Ground state of a quantum graph with one independent loop and five Dirichlet ends

The wires are BC, CE, CF, DG, FG, FH, BO, DO, EO, EO, GO of length 1; AB, CD of length 2. On each, the Hamiltonian is −d²/dx². At an end marked O, ψ = 0. At the vertices A to H, ψ is continuous and its outgoing slopes add up to zero. Bound the lowest level λ₁.

Bounds are rounded outwards (lower ones down, upper ones up), and the tabulated energies are rounded up. Gaps come from the printed bounds.

The total length is 15, and cutting AB or FH would isolate a part from O, so rearrangement onto an interval with one free end gives λ₁ ≥ π²/900 ≥ 0.0109.

The torsion function w solves −w″ = 1. Its vertex values, named after the vertices, obey Σ(own − neighbour's)/ℓ = Σℓ/2, summed over a vertex's wires, of lengths ℓ:

A − B = 2
−A + 5B − 2C = 4
−2B + 7C − D − 2E − 2F = 5
−C + 5D − 2G = 4
−2C + 6E = 3
−2C + 6F − 2G − 2H = 3
−2D − 2F + 6G = 3
−2F + 2H = 1

So (A, B, C, D, E, F, G, H) = (833, 525, 588, 416, 273, 667, 438, 744)/154.

wire | ℓ | w, with x from the first end | maximum | ∫w | ∫w²
AB | 2 | 119/22 − x²/2 | 119/22 at A | 313/33 | 45.692
BC | 1 | 75/22 + 10x/11 − x²/2 | 3.822 at x = 10/11 | 122/33 | 13.683
CD | 2 | 42/11 + 34x/77 − x²/2 | 3.916 at x = 34/77 | 7.186 | 26.073
CE | 1 | 42/11 − 17x/11 − x²/2 | 42/11 at C | 95/33 | 8.637
CF | 1 | 42/11 + 78x/77 − x²/2 | 4.331 at F | 4.158 | 17.312
DG | 1 | 208/77 + 9x/14 − x²/2 | 2.908 at x = 9/14 | 2.856 | 8.160
FG | 1 | 667/154 − 76x/77 − x²/2 | 4.331 at F | 3.671 | 13.662
FH | 1 | 667/154 + x − x²/2 | 4.831 at H | 4.665 | 21.780
BO | 1 | 75/22 − 32x/11 − x²/2 | 75/22 at B | 59/33 | 4.166
DO | 1 | 208/77 − 339x/154 − x²/2 | 2.701 at D | 1.434 | 2.666
EO | 1 | 39/22 − 14x/11 − x²/2 | 39/22 at E | 32/33 | 1.204
EO | 1 | 39/22 − 14x/11 − x²/2 | 39/22 at E | 32/33 | 1.204
GO | 1 | 219/77 − 361x/154 − x²/2 | 2.844 at G | 1.505 | 2.942

For a positive function, the least value of −w″/w is a lower bound (Barta), so λ₁ ≥ 1/max w ≥ 0.1848. As a trial state, w gives λ₁ ≤ ∫w/∫w² ≈ 45.263/167.18, at most 0.2708.

Grounding one more vertex (ψ = 0 there) gives a lowest level of at most λ₂. The new torsion function peaks at 4.458 for A, 27/7 for B, 7/2 for C, 4.952 for D, 5 for E, 4.495 for F, 4.927 for G and 4.937 for H. With C grounded it has A = 7/2, B = 3/2, D = 10/7, E = 1/2, F = 25/14, G = 11/7, H = 16/7 and peaks at A, so Barta gives λ₂ ≥ 0.285.

The energy of w is 45.263/167.18 ≈ 0.27074, and its variance is 15/167.18 − 0.27074² ≈ 0.01642. Temple's bound is 0.27074 − 0.01642/(0.285 − 0.27074), which leaves nothing. Each further step solves −v″ = w and replaces w by v. The table gives its energy and variance, and Temple's bound both with λ₂ ≥ 0.285 and with λ₂ ≥ 0.444, which an exact count of levels proves.

step | upper | variance | lower, with 0.285 | with 0.444 | smaller gap/upper | time so far
1 | 0.2708 | 0.01642 | no bound | 0.1759 | 35% | <1 ms
2 | 0.2628 | 0.000475 | 0.2414 | 0.2601 | 1.0% | 2 ms
3 | 0.26147 | 0.0001151 | 0.25657 | 0.26083 | 0.24% | 4 ms
4 | 0.26107 | 3.8×10⁻⁵ | 0.25948 | 0.26086 | 0.080% | 5 ms